Raising a lower bound a few Pauli strings at a time: 2 electrons in 2 orbitals of NiCl(CO)₂⁻ with its Ni–C5 bond stretched to 2.75 Å

NiCl(CO)₂⁻, trigonal planar at the metal, with its Ni–C5 bond stretched from 1.76 to 2.75 Å. Bond lengths in Å: Ni–C3 1.76; C3–O4 1.15. We keep 2 electrons in 2 localized RHF/def2-SVP orbitals, and freeze the other 72. Filled in the mean field: 1 = π(Ni–C3). Empty: 2 = π*(Ni–C3–O4).

Let a_p and b_p remove an up and a down electron from orbital p, and E_pq = a_p†a_q + b_p†b_q. Then H = Σ h_pq E_pq + ½ Σ (pq|rs) (E_pq E_rs − δ_qr E_ps) is defined by these rounded integrals, with h_pq = h_qp and (pq|rs) = (qp|rs) = (rs|pq). Any others are set to zero. That can drop small repulsion integrals. With that and the rounding, this H is only a model of the active space. Energies are in millihartree.
h11 = −570, h22 = −313, h12 = −88
(11|11) = 477, (11|22) = 463, (22|22) = 506
(12|12) = 171
(11|12) = 88, (22|12) = 40

Number the spin orbitals so that c_p = a_p and c_(p+2) = b_p. The Jordan–Wigner transformation gives each a qubit, with c_j = Z_1⋯Z_(j−1)(X_j + iY_j)/2, so that its occupation is (1 − Z_j)/2. Then H is the average of this sum and its image under the exchange of up and down, j ↔ j + 2:
−259.75 − 46 Z1 − 317.5 Z2 − 24 Y1Y2 − 24 X1X2 + 146 Z1Z2 + 119.25 Z1Z3 + 231.5 Z1Z4 + 126.5 Z2Z4 − 44 Y1Y2Z3 − 44 X1X2Z3 − 20 Y1Y2Z4 − 20 X1X2Z4 + 42.75 Y1Y2Y3Y4 + 85.5 Y1Y2X3X4 + 42.75 X1X2X3X4

E₀ is the lowest energy of this finite-basis H for N↑ = 1 up and N↓ = 1 down electrons. ⟨H⟩ is linear in the moments, the expectation values of Pauli strings. As H is real, we can take the state to be real. Then strings with an odd number of Y's have moment zero, and so do those that change N↑ by an odd number. We also average the state over the exchange, so that images have the same moment. Minimizing ⟨H⟩ over all values of the moments that meet a chosen set of necessary conditions is a semidefinite program, and gives a lower bound (the moment or sum-of-squares hierarchy, or bootstrap).

The conditions that we impose are:
- Box bounds: every moment is within ±1.
- The square O†O has ⟨O†O⟩ ≥ 0 for every real combination O of the operators in a chosen basis, so that their moment matrix ⟨A†B⟩ is positive semidefinite. The basis can hold 1 and any string that is quadratic in the fermions: a single Z, or X or Y on each of two qubits with Z's between them, times i if it has one Y. The matrix has two blocks: mixed, for those that change N↑ by one, and same-spin, for the others. A moment enters the program when it first appears in H or in a condition, so a larger basis can bring new unknowns. So we test a candidate on the known part of its matrix, leaving out the operators whose products with it are new moments.
- Sum rules: ⟨(2N↑ − 2)P⟩ = ⟨(2N↓ − 2)P⟩ = 0 for every operator P that the basis can hold, where 2N↑ = 2 − Z1 − Z2 and 2N↓ = 2 − Z3 − Z4.

This H is small enough to diagonalize, so we do that first. To make a trial state, we take the main kets of the exact lowest state, and optimize and round their amplitudes. This trial state, which we don't normalize, gives an upper bound. Its kets give the qubits in order, with Z = 1 on 0 and Z = −1 on 1.
ψ = 100|1010⟩ − 29|0101⟩ − 3|0110⟩ − 3|1001⟩
Its energy is U ≈ −713.133, and its correlation energy, counted from its first ket, is 50. By the gap we mean U minus the lower bound, and by a gain or loss a rise or fall of the lower bound. We also use E₀ to judge our progress and decide when to stop.

We start with these operators in the basis:
Block same-spin: 1, Z1, Z2, Z3, Z4
The bound is then −930.0.

At each step we look for single operators or small groups that would rule out the current minimizer, and shortlist them, mainly by cheap estimates that use ψ. We try each candidate by solving again, and keep the one that raises the bound most per operator. Those that we show or work through are picked afterwards: the winner, and a sample that favours large gains and violations. Choices are made before rounding, and ties or very near ties are broken arbitrarily. Gains, losses and computed bounds follow from the rounded gaps, so a very small gain or loss shows as zero. Moments, matrix entries, weights and other diagnostics are each rounded from unrounded values, so they can disagree in the last digits, or show as zero when small. Numbers are computed in floating point unless they are called proved. Proved bounds are rounded outwards, and the windows between them come from the printed numbers, as do percentages. By the minimizer we mean the optimal moments, taken near their analytic centre if they aren't unique.

The dual solution is a certificate: it writes ⟨H⟩ as the bound plus nonnegative terms, such as weighted squares. A term's slack is its value in ψ, so the slacks add up to the gap and show where the bound, or ψ, falls short. In a tight certificate, an operator's square can therefore have a large weight only if the operator nearly annihilates ψ. A certificate's split into squares isn't unique, so squares that we quote in different places can come from different splits.

Step 1. The gap is 216.9. We try 22 candidates, and show 9.
Terms with most slack, taking at most one from each block: 86(1 + ⟨Y1Y2X3X4⟩) has 40; the square of Z2 + Z4 − 2 with weight 26 has 32.
(a) The minimizer has ⟨Y1Y2⟩ = 1 (−0.04 in ψ; coefficient −24 in ⟨H⟩, counting every term with this moment), ⟨Y1Y2Z3⟩ = 1 (0.07 in ψ; coefficient −44 in ⟨H⟩) and ⟨Z1⟩ = −1. For O = Y1Y2 − Z3 − 1,
⟨O†O⟩ = 3 − 2⟨Y1Y2Z3⟩ − 2⟨Y1Y2⟩ + 2⟨Z1⟩ = 3.00 − 2.00 − 2.00 − 2.00 = −3.00, against 1.2 in ψ.
Adding Y1Y2 would constrain ⟨Y1Y2⟩, ⟨Y1Y2Z3⟩ and ⟨Y1Y2Z4⟩, whose box-bound terms have slack 25 + 11 + 11 = 47. It gains 67.8.
(b) The minimizer has ⟨X1X2⟩ = 1 (−0.04 in ψ; coefficient −24 in ⟨H⟩) and ⟨Y1Y2X3X4⟩ = −1 (−0.53 in ψ; coefficient 85.5 in ⟨H⟩). For O = Y1Z2Y3 + iY1Z2Z3X4 + iX2Y3,
⟨O†O⟩ = 3 − 2⟨X1X2⟩ − 2⟨Y1Y2⟩ + 2⟨Y1Y2X3X4⟩ = 3.00 − 2.00 − 2.00 − 2.00 = −3.00, against 2.1 in ψ.
Adding Y1Z2Y3, iY1Z2Z3X4 and iX2Y3 would constrain ⟨Y1Y2X3X4⟩, ⟨Y1Y2⟩ and ⟨X1X2⟩, whose box-bound terms have slack 40 + 25 + 25 = 90. They gain 44.7.
Gains from other candidates: Y1Y2, X1X2 and iX1Y2 → 96.0; Y1Y2, Y3Y4 and X3X4 → 94.5; Y1Y2 and X3X4 → 94.0; X1X2 → 67.8; X1X2, Y3Y4 and X3X4 → 94.5; Y3Y4 → 67.8; X3X4 → 67.8.
We keep Y1Y2.

Step 2. The gap is 149.1. We try 22 candidates, and show 8.
Terms with most slack: the square of Z4 + 0.98 Z2 + 0.35 Y1Y2 − 2.01 with weight 34 has 47; 86(1 + ⟨Y1Y2X3X4⟩) has 40; 43(1 + ⟨Y1Y2Y3Y4⟩) has 20.
(a) The minimizer has ⟨Y1Y2Y3Y4⟩ = −1 (−0.53 in ψ; coefficient 42.75 in ⟨H⟩) and ⟨Z1⟩ = −0.98 (−0.84 in ψ). For O = Y3Y4 + 0.7 Y1Y2 + 0.7 iX3Y4,
⟨O†O⟩ = 1.98 + 1.4⟨Y1Y2Y3Y4⟩ + 1.4⟨Z1⟩ = 1.98 − 1.40 − 1.37 = −0.79, against 0.054 in ψ.
Adding Y3Y4 and iX3Y4 would constrain ⟨Y1Y2Y3Y4⟩, whose box-bound term has slack 20. They gain 42.2, and separately they gain 4.2 and 2.0.
(b) The minimizer has ⟨Z2⟩ = 0.98 (0.84 in ψ). For O = iX2Z3Y4 + 0.7 iY1Z2X3 + 0.7 X2Z3X4,
⟨O†O⟩ = 1.98 + 1.4⟨Y1Y2Y3Y4⟩ − 1.4⟨Z2⟩ = 1.98 − 1.40 − 1.37 = −0.79, against 0.054 in ψ.
Adding iY1Z2X3, X2Z3X4 and iX2Z3Y4 would constrain ⟨Y1Y2Y3Y4⟩, whose box-bound term has slack 20. They gain 32.2.
Gains from other candidates: iY1X2, iX1Y2 and Y3Y4 → 42.2; X1X2 → 23.4; iY3X4 and Y3Y4 → 42.2; X3X4 → 26.2; Y1Z2Y3, X2Z3X4 and iX2Z3Y4 → 58.7; iY1Z2Z3X4, Y1Z2Z3Y4 and X2X3 → 32.2.
We keep X3X4. The new certificate has X3X4 in the square of X3X4 + 0.99 Y1Y2 + 0.28 Z2 − 0.28 + …, with weight 43, and its cross terms with X3X4 supply all of the coefficient 85.5 of ⟨Y1Y2X3X4⟩ in ⟨H⟩.

Step 3. The gap is 122.9. We try 22 candidates, and show 8.
(a) The minimizer has ⟨Y1Y2Y3Y4⟩ = −1 (−0.53 in ψ; coefficient 42.75 in ⟨H⟩) and ⟨Y1Y2⟩ = −0.084. For O = Y1Y2 + Y3Y4 + 0.2,
⟨O†O⟩ = 2.04 + 2⟨Y1Y2Y3Y4⟩ + 0.8⟨Y1Y2⟩ = 2.040 − 2.000 − 0.067 = −0.027, against 0.94 in ψ.
Adding Y3Y4 gains 0.5.
(b) The minimizer has ⟨Y1Y2X3X4⟩ = −0.99 (−0.53 in ψ; coefficient 85.5 in ⟨H⟩) and ⟨Z2⟩ = 1.00 (0.84 in ψ). For O = Y1Y2 − 0.7 iY1X2 + 0.7 X3X4,
⟨O†O⟩ = 1.98 − 1.4⟨Z2⟩ + 1.4⟨Y1Y2X3X4⟩ = 1.98 − 1.40 − 1.39 = −0.81, against 0.054 in ψ.
Adding iY1X2 gains 70.8.
Gains from other candidates: iX1Y2 → 70.8; iY3X4, Y3Y4 and iX3Y4 → 95.4; iY1Z2X3, X2Z3X4 and iX2Z3Y4 → 37.4; Y1Z2Z3Y4, iX1Z2Z3Y4 and X2X3 → 37.4; X1Z2X3, iX1Z2Y3 and iY2Z3X4 → 37.4; X1Z2Z3X4, Y2Y3 and iX2Y3 → 37.4.
We keep iY1X2. To see why iY1X2 and Y1Y2 go together, note that iY1X2|1010⟩ = Y1Y2|1010⟩. So this ket of ψ is annihilated by iY1X2 − Y1Y2. Its square averages to 0.31 in ψ, against 1.0 for iY1X2 alone. The new certificate has iY1X2 in the square of Y1Y2 − 0.93 iY1X2 + 0.37 X3X4 − 0.34 + …, with weight 114.

Step 4. The gap is 52.1. We try 22 candidates, and show 9.
Terms with most slack: 43(1 + ⟨Y1Y2Y3Y4⟩) has 20; 43(1 + ⟨X1X2X3X4⟩) has 20.
(a) The minimizer has ⟨X1X2X3X4⟩ = −1 (−0.53 in ψ; coefficient 42.75 in ⟨H⟩) and ⟨Z2⟩ = 0.93. For O = X1Z2Z3X4 + 0.7 iX1Z2Z3Y4 − 0.7 Y2Y3,
⟨O†O⟩ = 1.98 − 1.4⟨Z2⟩ + 1.4⟨X1X2X3X4⟩ = 1.98 − 1.30 − 1.40 = −0.72, against 0.054 in ψ.
Adding X1Z2Z3X4, iX1Z2Z3Y4 and Y2Y3 would constrain ⟨X1X2X3X4⟩, whose box-bound term has slack 20. They gain 24.2.
(b) The minimizer has ⟨Z1⟩ = −0.93. For O = X1X2 − 0.7 iY1X2 + 0.7 X3X4,
⟨O†O⟩ = 1.98 + 1.4⟨Z1⟩ + 1.4⟨X1X2X3X4⟩ = 1.98 − 1.30 − 1.40 = −0.72, against 0.054 in ψ.
Adding X1X2 would constrain ⟨X1X2X3X4⟩, whose box-bound term has slack 20. It gains 24.6.
Gains from other candidates: Y3Y4 → 24.6; iX3Y4 → 0.4; iY1Z2X3, Y1Z2Y3 and iX2Z3Y4 → 24.2; iY1Z2X3, X1Z2X3 and iX2Z3Y4 → 24.2; iY1Z2X3, Y2Z3Y4 and iX2Z3Y4 → 24.2; Y1Z2Y3, iX1Z2Y3 and iY2Z3X4 → 24.2; X1Z2X3, iX1Z2Y3 and iY2Z3X4 → 24.2.
We keep X1X2. Note that X1X2|1010⟩ = Y1Y2|1010⟩. So this ket of ψ is annihilated by X1X2 − Y1Y2. Its square averages to 0 in ψ, against 1.0 for X1X2 alone. The new certificate has X1X2 in the square of X1X2 − 0.86 Y1Y2 − 0.12 iY1X2 + 0.07 X3X4 + …, with weight 298, and its cross terms with X1X2 supply all of the coefficient 42.75 of ⟨X1X2X3X4⟩ in ⟨H⟩.

Step 5. The gap is 27.54. We try 21 candidates.
Terms with most slack: 43(1 + ⟨Y1Y2Y3Y4⟩) has 20; the square of iY1X2 − 0.9 Y1Y2 − 0.61 Z2 + 1.03 + … with weight 19 has 7.
The off-diagonal moments that lower the minimizer's energy most, relative to ψ, are ⟨Y1Y2Y3Y4⟩ = −1 (−0.53 in ψ; coefficient 42.75 in ⟨H⟩), ⟨Y1Y2Z4⟩ = −0.01 (−0.07 in ψ; coefficient −20 in ⟨H⟩) and ⟨X1X2Z4⟩ = −0.01 (−0.07 in ψ; coefficient −20 in ⟨H⟩).
As a check, we then solve for each operator not yet in block same-spin, with these gains: iX1Y2 → 0.00; iY3X4 → 0.00; Y3Y4 → 19.10; iX3Y4 → 0.00.
The best of these is also the best of our candidates. We keep Y3Y4. Note that Y3Y4|1010⟩ = X3X4|1010⟩. So this ket of ψ is annihilated by Y3Y4 − X3X4. Its square averages to 0 in ψ, against 1.0 for Y3Y4 alone. The new certificate has Y3Y4 in the square of Y3Y4 − 0.89 X3X4 − 0.14 iY1X2 + 0.09 Y1Y2 + …, with weight 244, and its cross terms with Y3Y4 supply all of the coefficient 42.75 of ⟨Y1Y2Y3Y4⟩ in ⟨H⟩.

Step 6. The gap is 8.44.
Terms with most slack: the square of iY1X2 − 0.73 Z2 − 0.72 Z4 + 1.15 + … with weight 13 has 7.3.
Off the diagonal, the energy is lowered most by ⟨Y1Y2X3X4⟩ = −0.60 (−0.53 in ψ; coefficient 85.5 in ⟨H⟩), ⟨Y1Y2Y3Y4⟩ = −0.60 (−0.53 in ψ; coefficient 42.75 in ⟨H⟩), ⟨X1X2X3X4⟩ = −0.60 (−0.53 in ψ; coefficient 42.75 in ⟨H⟩) and ⟨Y1Y2Z4⟩ = −0.01 (−0.07 in ψ; coefficient −20 in ⟨H⟩).
We find no single operator or small group that rules out the minimizer.
A larger group can help where its members can't. So when progress is slow, we may also add many of a block's operators at once, and repeatedly drop those that the certificate needs least. Of the groups along the way that are small enough for one step (never over 14) and keep over 15% of the gain that the pruning starts with, we take the one that gains most per operator. Blocks that lack fewer than four operators are left out. A dash means that the operators added gain too little to be worth pruning, or that pruning left no such group.
block | missing operators | gain from all | group left by pruning | its gain | per operator
mixed | 16 | 8.43 | iY1Z2X3, iX1Z2Y3, iY2Z3X4, Y2Z3Y4, X2X3, iX2Y3, iX2Z3Y4 | 8.37 | 1.20
We keep iY1Z2X3, iX1Z2Y3, iY2Z3X4, Y2Z3Y4, X2X3, iX2Y3 and iX2Z3Y4.

With 12 operators added, the bound is −713.207 and the gap is 0.074. We stop here, because little is left to gain in this way.

Gains from completing one block: same-spin → 0.068; mixed → 0.068.
Putting every allowed operator into the basis would leave a gap of 0.006.

To see which of the first 5 choices still matter, we take each out of the final basis in turn:
operators | gain when added | loss if removed now
Y1Y2 | 67.8 | 0.900
X3X4 | 26.2 | 0.095
iY1X2 | 70.8 | 0.000
X1X2 | 24.6 | 0.095
Y3Y4 | 19.10 | 0.900

For a proof in whole numbers, we take the conditions that we chose, and leave out operators or split blocks wherever that loses little. We then search for whole numbers near their sum-of-squares certificate for 100⟨H⟩, by lattice reduction and simulated annealing, having found nothing good enough for 20⟨H⟩ or 40⟨H⟩. Each Gram matrix W below is given by its lower triangle. It is positive semidefinite, since in Gaussian elimination every pivot is positive, and so Σ W_AB ⟨A†B⟩ ≥ 0.

X1X2: 545203
Y1Y2: −543804 542410
X3X4: −1052 1246 43802
Y3Y4: 3029 −3217 −43644 43494
Z4: 1094 −1091 50 −46 3
Pivots: 545203, 1.4, 16363, 0.16, 0.61

Y2Z3Y4: 11238
iX2Z3Y4: −8379 8346
iY2Z3X4: −4945 1563 4326
iY1Z2X3: −4536 5354 0 3701
iX1Z2Y3: −2669 0 3189 −810 2539
iX2Y3: −1076 1375 −106 975 −290 260
X2X3: 1316 −1437 −118 −963 123 −251 254
Pivots: 11238, 2099, 0.49, 17, 0.21, 0.19, 0.03

Sum rules: (2N↑ − 2)(5102 + 1188264 Z1 + 2400 iY1X2 − 13587 Z3 + 2450 Y3Y4 + 4400 X3X4 − 9563 Z4)
Subtract the averages of all these from 100⟨H⟩. For example, these coefficients of 100⟨H⟩ split as follows:
⟨Y1Y2Z3⟩: −4400 = −1950 (mixed) − 2450 (sum rules)
⟨X1X2Z3⟩: −4400 = −4400 (sum rules)
⟨Y1Y2Y3Y4⟩: 4275 = −6434 (same-spin) + 10708 (mixed) + 1 (remainder)
⟨Y1Y2X3X4⟩: 8550 = 8550 (same-spin)
⟨Y1Y2Z4⟩: −2000 = −2182 (same-spin) + 2632 (mixed) − 2450 (sum rules)
⟨X1X2X3X4⟩: 4275 = −2104 (same-spin) + 6378 (mixed) + 1 (remainder)
The remainder is −43287 + 27968⟨Z1Z2⟩ − 42⟨Z1Z3⟩ − 39⟨Z2Z4⟩ + ⟨Y1Y2Y3Y4⟩ + ⟨X1X2X3X4⟩, which by the box bounds is at least −71338.
So E₀ ≥ −71338/100. The computed bound was −713.207, so this shorter proof gives up 0.173.

With the trial state, we have proved −713.380 ≤ E₀ ≤ −713.132, a window of 0.248, or 0.50% of ψ's correlation energy. Our earlier diagonalization gave E₀ ≈ −713.138, so the lower bound is off by 0.242 and the upper by 0.006.